Pairing of 11 active protons in orbits of a spherical Nilsson potential: quasi-spin bounds

Above a frozen core, the model keeps four levels (0f7/2, 0f5/2, 1p3/2, 1p1/2) at ε = 0, 3.4, 3.8, 5.3 MeV, with room for 4, 3, 2, 1 time-reversed pairs. Of the 11 protons, one in 1p3/2 stays unpaired (seniority 1), and its fixed energy 3.8 is left out. With p_j pairs in level j, and S₊ = Σ S_j₊ creating a pair in any state,
H = 6.8 p₂ + 7.6 p₃ + 10.6 p₄ − G S₊S₋, G = 3 MeV.
Bound the lowest energy E in this sector.

Bounds are rounded outwards (lower ones down, upper ones up), and the terms that go into them to the safe side. Gaps come from the printed numbers, unless stated otherwise.

Blocking leaves Ω = 4, 3, 1, 1 places for 5 pairs. The levels are quasi-spins 2, 3/2, 1/2, 1/2, with S_j₊S_j₋ = p_j(Ω_j − p_j + 1). The Fermi sea p = (4, 1, 0, 0) gives E ≤ 6.8 − 3·(4·1 + 1·3) = −14.2. The total quasi-spin is ≤ 9/2, so its Casimir gives S₊S₋ ≤ 5·5 = 25 and E ≥ 6.8 − 3·25 = −68.2. The state φ that attains 25 fills each level to 5/9, and has energy (5/9)·38.6 − 75 ≤ −53.5.

Cauchy–Schwarz. Here the hole ordering S₊S₋ = S₋S₊ + 1 does better. With weights w = 0.36, 0.3, 0.17, 0.17 of sum 1, S₋S₊ ≤ Σ S_j₋S_j₊/w_j, so H ≥ Σ f_j(p_j) − 3 with convex f_j:
f₁ = −(3/0.36)(p + 1)(4 − p), increments −16.7, 0, 16.7, 33.3
f₂ = 6.8 p − (3/0.3)(p + 1)(3 − p), increments −3.2, 16.8, 36.8
f₃ = 7.6 p − (3/0.17)(p + 1)(1 − p), increments 25.2
f₄ = 10.6 p − (3/0.17)(p + 1)(1 − p), increments 28.2
The 5 smallest increments end at 16.8 (next: 25.2) and give p = (3, 2, 0, 0), so E ≥ −33.34 − 16.4 − 17.65 − 17.65 − 3 ≥ −88.1.

Schur complement. The state φ draws 5 of 9 places without replacement, so its energy variance is (5·4/8)·[308.84/9 − (38.6/9)²] ≤ 39.81. Orthogonal to φ the quasi-spin is ≤ 7/2, so S₊S₋ ≤ 4·4 and H ≥ 6.8 − 3·16 = −41.2. With φ's energy rounded down, the lower root of (−53.56 − E)(−41.2 − E) = 39.81 gives E ≥ −56.22.

Barta. No off-diagonal element of H is positive, so E is at least the least local energy Hψ/ψ of any ψ > 0. With the amplitude Π x_j^p_j on each placement of the 5 pairs, Hψ/ψ = Σ 2ε_j p_j − G[5 + (Σ p_j/x_j)(Σ (Ω_j − p_j) x_j)]. For x = 1, 0.787, 0.761, 0.673, the five lowest of the 15 fillings p and the highest are
(4, 0, 0, 1): 10.6 − 3·(5 + 5.486·3.122) ≥ −55.79
(4, 0, 1, 0): 7.6 − 3·(5 + 5.3141·3.034) ≥ −55.77
(4, 1, 0, 0): 6.8 − 3·(5 + 5.271·3.008) ≥ −55.77
(0, 3, 1, 1): 38.6 − 3·(5 + 6.6119·4) ≥ −55.75
(3, 0, 1, 1): 18.2 − 3·(5 + 5.8·3.361) ≥ −55.29
(2, 3, 0, 0): 20.4 − 3·(5 + 5.812·3.434) ≥ −54.48
So E ≥ −55.79.

Two-level pieces. Write H as a sum of three pieces, each with one step of the spectrum and a share of G, so that E is at least the sum of their minima. With q pairs above level k, a piece is tridiagonal in q, for two quasi-spins that Perron–Frobenius makes maximal.
k | piece | quasi-spins | q | lowest ≥
1 | 6.8 q − 2.22 S₊S₋ | 2, 5/2 | 1 to 5 | −38.032
2 | 0.8 q − 0.21 S₊S₋ | 7/2, 1 | 0 to 2 | −4.510
3 | 3 q − 0.57 S₊S₋ | 4, 1/2 | 0 to 1 | −13.009
Piece 1 has diagonal (−13.18, −17.48, −12.9, 0.56, 22.9) and off-diagonal −2.22·(√32, √54, √48, √20). Shifted by 38.032, its pivots are 24.9, 14.2, 6.40, 1.62, 0.039 > 0.
Piece 2 has diagonal (−3.15, −2.98, −1.97) and off-diagonal −0.21·(√30, √32). Shifted by 4.510, its pivots are 1.36, 0.557, 0.0074 > 0.
Piece 3 has diagonal (−11.4, −8.97) and off-diagonal −0.57·(√20). Shifted by 13.009, its pivots are 1.61, 0.00047 > 0.
Summing all three, E ≥ −55.56.

The projected BCS state (S₁₊ + 0.78 S₂₊ + 0.75 S₃₊ + 0.67 S₄₊)⁵|blocked⟩/5! has a squared norm of about 28.6, the t⁵ coefficient of (1 + t)⁴ (1 + 0.6084 t)³ (1 + 0.5625 t) (1 + 0.4489 t). It has ⟨p⟩ ≈ 2.57, 1.52, 0.485, 0.422 and, from unrounded values, Σ 2ε_j⟨p_j⟩ ≤ 18.5033 and ⟨S₊S₋⟩ ≥ 24.50933, so E ≤ 18.5033 − 3·24.50933 ≤ −55.024. Barta's least and greatest local energies Hψ/ψ for a converged ψ > 0 (15 components, 10 ms) give −55.027 ≤ E ≤ −55.026, with ⟨p⟩ ≈ 2.57, 1.51, 0.488, 0.425. That upper bound is a gain of 40.826 MeV on the sea, of which this projected state misses 0.0049%.

The column G = 3 gives the gap from each lower bound above to −55.026, as a share of that gain. The other two use their own gains, and retuned, unrounded bounds.
method | G = 0.75 | G = 3 | G = 12 | time
Casimir | 206% | 32% | 7.1% | <1 ms
Cauchy–Schwarz | 115% | 81% | 56% | 30 ms
Schur | 132% | 2.9% | 0.028% | <1 ms
Barta | 30% | 1.9% | 0.099% | 20 ms
two-level pieces | 22% | 1.3% | 0.066% | 30 ms